Bazley's bounds for two electrons in a one-dimensional trap, with screened Coulomb repulsion

Two electrons in ℝ have H = ½(p₁² + p₂² + r₁² + r₂²) + V in oscillator units, with V = 3/(4r + r³) at distance r. E is the lowest level with odd relative parity (a triplet) and an unexcited centre of mass.

Bounds are rounded outwards (lower ones down, upper ones up). Gaps and other percentages come from the printed numbers.

Write the state as f(r) times the free r exp(−r²/4). On f, H = 2 + K + V, and means ⟨…⟩ have the weight r² exp(−r²/2). Here Krᵏ = k rᵏ − k(k + 1) rᵏ⁻², so Kr² = −6 + 2r² and Kr⁴ = −20r² + 4r⁴. ⟨Krᵏ⟩ = 0 and ⟨r⟩ = μ = 2√(2/π) ≈ 1.595769 give ⟨r²⟩ = 3, ⟨r³⟩ = 4μ, ⟨r⁴⟩ = 15, ⟨r⁵⟩ = 24μ, ⟨r⁶⟩ = 105, ⟨r⁷⟩ = 192μ, ⟨r⁸⟩ = 945, ⟨r⁹⟩ = 1920μ and ⟨r¹¹⟩ = 23040μ.

K has eigenfunctions f₀ = 1, f₁ = 1 − (1/3)r² and f₂ = 1 − (2/3)r² + (1/15)r⁴, at 0, 2 and 4, and ⟨f₁²⟩ = ⟨1 − (2/3)r² + (1/9)r⁴⟩ = 1 − 2 + 5/3 = 2/3 and ⟨f₂²⟩ = ⟨1 − (4/3)r² + (26/45)r⁴ − (4/45)r⁶ + (1/225)r⁸⟩ = 1 − 4 + 26/3 − 28/3 + 21/5 = 8/15. If P projects on the first n, Schwarz's inequality gives Bazley's V ≥ P(PV⁻¹P)⁻¹P. K plus this smaller operator is an n × n matrix with all other levels untouched, so its levels are lower bounds. V⁻¹ = (4r + r³)/3 needs
⟨f₀|4r + r³|f₀⟩ = ⟨4r + r³⟩ = 4μ + 4μ = 8μ
⟨f₀|4r + r³|f₁⟩ = ⟨4r − (1/3)r³ − (1/3)r⁵⟩ = 4μ − (4/3)μ − 8μ = −(16/3)μ
⟨f₁|4r + r³|f₁⟩ = ⟨4r − (5/3)r³ − (2/9)r⁵ + (1/9)r⁷⟩ = 4μ − (20/3)μ − (16/3)μ + (64/3)μ = (40/3)μ
⟨f₀|4r + r³|f₂⟩ = ⟨4r − (5/3)r³ − (2/5)r⁵ + (1/15)r⁷⟩ = 4μ − (20/3)μ − (48/5)μ + (64/5)μ = (8/15)μ
⟨f₁|4r + r³|f₂⟩ = ⟨4r − 3r³ + (7/45)r⁵ + (1/5)r⁷ − (1/45)r⁹⟩ = 4μ − 12μ + (56/15)μ + (192/5)μ − (128/3)μ = −(128/15)μ
⟨f₂|4r + r³|f₂⟩ = ⟨4r − (13/3)r³ + (44/45)r⁵ + (2/9)r⁷ − (16/225)r⁹ + (1/225)r¹¹⟩ = (56/3)μ.
Normalized, V⁻¹ ≈ [[4.255, −3.475, 0.3885], [−3.475, 10.64, −7.612], [0.3885, −7.612, 18.62]], which is inverted before rounding.
n = 1 gives the level 3/(8μ) ≈ 0.235 < 2, so E − 2 ≥ 0.234.
For n = 2, inverting and adding K gives [[0.3204, 0.1047], [0.1047, 2.1282]], with lowest eigenvalue 1.2243 − √(0.9039² + 0.1047²) ≈ 0.314 < 4, so E − 2 ≥ 0.314.
For n = 3, inverting and adding K gives [[0.359, 0.158, 0.057], [0.158, 2.203, 0.080], [0.057, 0.080, 4.085]], with lowest eigenvalue 0.345 < 6, so E − 2 ≥ 0.344.

Rayleigh–Ritz in the same functions gives upper bounds. Here are the bounds on E − 2, with gaps relative to V's shift of this level, about 0.388.
n | lower | upper | gap
1 | 0.234 | 0.433 | 51%
2 | 0.314 | 0.399 | 22%
4 | 0.358 | 0.391 | 8.5%
8 | 0.376 | 0.389 | 3.4%
16 | 0.3828 | 0.3883 | 1.4%
32 | 0.3856 | 0.3882 | 0.67%
The last step divides the gap by 1.4/0.67 ≈ 2.1 ≈ 2^1.1, and 93% of the rest is the lower bound's, measured from the middle of the final enclosure. Even functions miss the cusp f′(0)/f(0) = 3/8. Inner projections and Rayleigh–Ritz on 12 powers of r, odd ones included (70 ms), give 0.38803049569 ≤ E − 2 ≤ 0.38803049585. Altogether 2.38803049569 ≤ E ≤ 2.38803049585.